A quantum dot of twelve unit cubes in two layers

Layer 1:
· A · ·
B C D ·
E F G H

Layer 2:
· · · ·
I J · ·
K L · ·

Layers are stacked along z, with x to the right and y up the page. Bound the lowest eigenvalue λ of the continuum −∇² in the union of A to L, with ψ = 0 on its surface. Then bound the probabilities of some well-occupied cubes.

Bounds, including those on probabilities, are rounded outwards (lower ones down, upper ones up). Gaps and the probabilities' ranges come from the printed bounds.

Enlarging the dot lowers λ, so the enclosing 4×3×2 box gives λ ≥ π²(1/16 + 1/9 + 1/4) ≥ 4.180. The ball of the same volume 12, with a radius just under 1.4203, lies lower too (Faber–Krahn), so λ ≥ π²/1.4203² ≥ 4.892. Along a wall-to-wall chord of length ℓ, the kinetic energy is at least π²/ℓ² per unit probability. Summed over the axis-parallel chords through a point, 1/ℓ² is 1/16 + 1/9 + 1/4 = 61/144 in F; 1/9 + 1/9 + 1/4 = 17/36 in C; 1/16 + 1/4 + 1/4 = 9/16 in E; 1/9 + 1/4 + 1/4 = 11/18 in B; 1/4 + 1/4 + 1/4 = 3/4 in I, J, K and L; 1/16 + 1/4 + 1 = 21/16 in G; and no less in A, D and H. So λ ≥ 61π²/144 ≥ 4.180.

A plane section, which costs at least its own lowest level (certified separately), can replace two of the chords. Each cube then pays for its section and for the chord normal to it.

normal | sections and their lower bounds | a cheapest cube | λ ≥
x | ACFJL 4.69; BEIK 4.93; DG 12.33; H 19.73 | F: 4.69 + π²/16 | 5.30
y | EFGHKL, BCDIJ 4.69; A 19.73 | C: 4.69 + π²/9 | 5.78
z | ABCDEFGH 3.21; IJKL 4.93 | B: 3.21 + π²/4 | 5.67

The inscribed 2×2×2 box BCEFIJKL gives λ ≤ 3π²/4 ≤ 7.403. A better trial state mixes the normalized ground states of two boxes, each extended by zero: u₁ on BCEFIJKL (2×2×2, level 7.403) and u₂ on BCDEFG (3×2×1, level 13.44). Where they overlap, (∫uᵢuⱼ, ∫∇uᵢ·∇uⱼ) is (0.486, 2.94) for u₁u₂. These are rounded to the safe side, and ψ = 10u₁ + u₂ has ∫ψ² ≥ 110.72 and ∫|∇ψ|² ≤ 812.54, so λ ≤ 7.339.

Hersch's method gives each shared face its own number p, and adds p∫ψ² over that face to the energy on one side and −p∫ψ² on the other, which changes nothing in total. Each cube then separates into intervals with these Robin coefficients at their ends (∞ at walls), and λ is at least the lowest cube's level. The table gives each interval's two coefficients and its ground state, with rounded constants and coordinates measured within the cube, and adds up the exact levels, each rounded down.

cube | x ends: ground state | y | z | level ≥
A | (∞, ∞): sin(πx) | (−3.59, ∞): sinh(3.58(1−y)) | (∞, ∞): sin(πz) | 9.86 − 12.85 + 9.86 = 6.87
B | (∞, −0.37): sin(1.29x) | (0.1, ∞): sin(1.63(1−y)) | (∞, 0.04): sin(1.60z) | 1.66 + 2.66 + 2.54 = 6.86
C | (0.37, 2.45): sin(1.34(1−x) + 0.50) | (0.05, 3.59): sin(1.27(1−y) + 0.34) | (∞, 0.56): sin(1.86z) | 1.79 + 1.61 + 3.47 = 6.87
D | (−2.45, ∞): sinh(2.41(1−x)) | (0.19, ∞): sin(1.68(1−y)) | (∞, ∞): sin(πz) | −5.82 + 2.83 + 9.86 = 6.87
E | (∞, −0.14): sin(1.48x) | (∞, −0.1): sin(1.50y) | (∞, −0.01): sin(1.56z) | 2.17 + 2.26 + 2.44 = 6.87
F | (0.14, 2.26): sin(1.20(1−x) + 0.49) | (∞, −0.05): sin(1.54y) | (∞, 0.32): sin(1.75z) | 1.43 + 2.36 + 3.06 = 6.85
G | (−2.26, 3.59): sinh(2.25(1−x) + 0.74) | (∞, −0.19): sin(1.44y) | (∞, ∞): sin(πz) | −5.06 + 2.07 + 9.86 = 6.87
H | (−3.59, ∞): sinh(3.58(1−x)) | (∞, ∞): sin(πy) | (∞, ∞): sin(πz) | −12.85 + 9.86 + 9.86 = 6.87
I | (∞, −0.26): sin(1.39x) | (0.05, ∞): sin(1.60(1−y)) | (−0.04, ∞): sin(1.54(1−z)) | 1.91 + 2.56 + 2.38 = 6.85
J | (0.26, ∞): sin(1.72(1−x)) | (0.12, ∞): sin(1.64(1−y)) | (−0.56, ∞): sin(1.10(1−z)) | 2.96 + 2.70 + 1.20 = 6.86
K | (∞, −0.21): sin(1.42x) | (∞, −0.05): sin(1.54y) | (0.01, ∞): sin(1.58(1−z)) | 2.02 + 2.36 + 2.48 = 6.86
L | (0.21, ∞): sin(1.69(1−x)) | (∞, −0.12): sin(1.49y) | (−0.32, ∞): sin(1.34(1−z)) | 2.87 + 2.22 + 1.78 = 6.87

Hence λ ≥ 6.85, set by F and I, which beats the planes' 5.78. Subdividing tightens this. Each row below uses the optimal p on its grid for the lower bound, and Rayleigh–Ritz with piecewise triquadratic functions for the upper one. Graded parts grow as 1:3:5 from both ends.

parts per side | numbers p | functions | lower | upper | gap/upper | time
1 | 17 | 37 | 6.87 | 7.19 | 4.5% | 7 ms
2 equal | 212 | 499 | 6.95 | 7.11 | 2.3% | 30 ms
4 equal | 2000 | 4999 | 7.017 | 7.089 | 1.0% | 0.4 s
4 graded | 2000 | 4999 | 7.036 | 7.085 | 0.69% | 0.3 s
6 graded | 7092 | 18107 | 7.057 | 7.082 | 0.35% | 2.9 s

Add a potential ±v where the ground state has probability P. As a trial state it gives λ(±v) ≤ λ ± vP, so with λ ≤ 7.082, Hersch's lower bounds on λ(+v) and λ(−v) confine P.

place | v | λ(+v) ≥ | λ(−v) ≥ | proved range of P | best trial state
C | 2 | 7.342 | 6.633 | 13.0% to 22.5% | 16.9%
F | 2 | 7.299 | 6.699 | 10.8% to 19.2% | 14.7%
J | 2 | 7.259 | 6.759 | 8.8% to 16.2% | 12.3%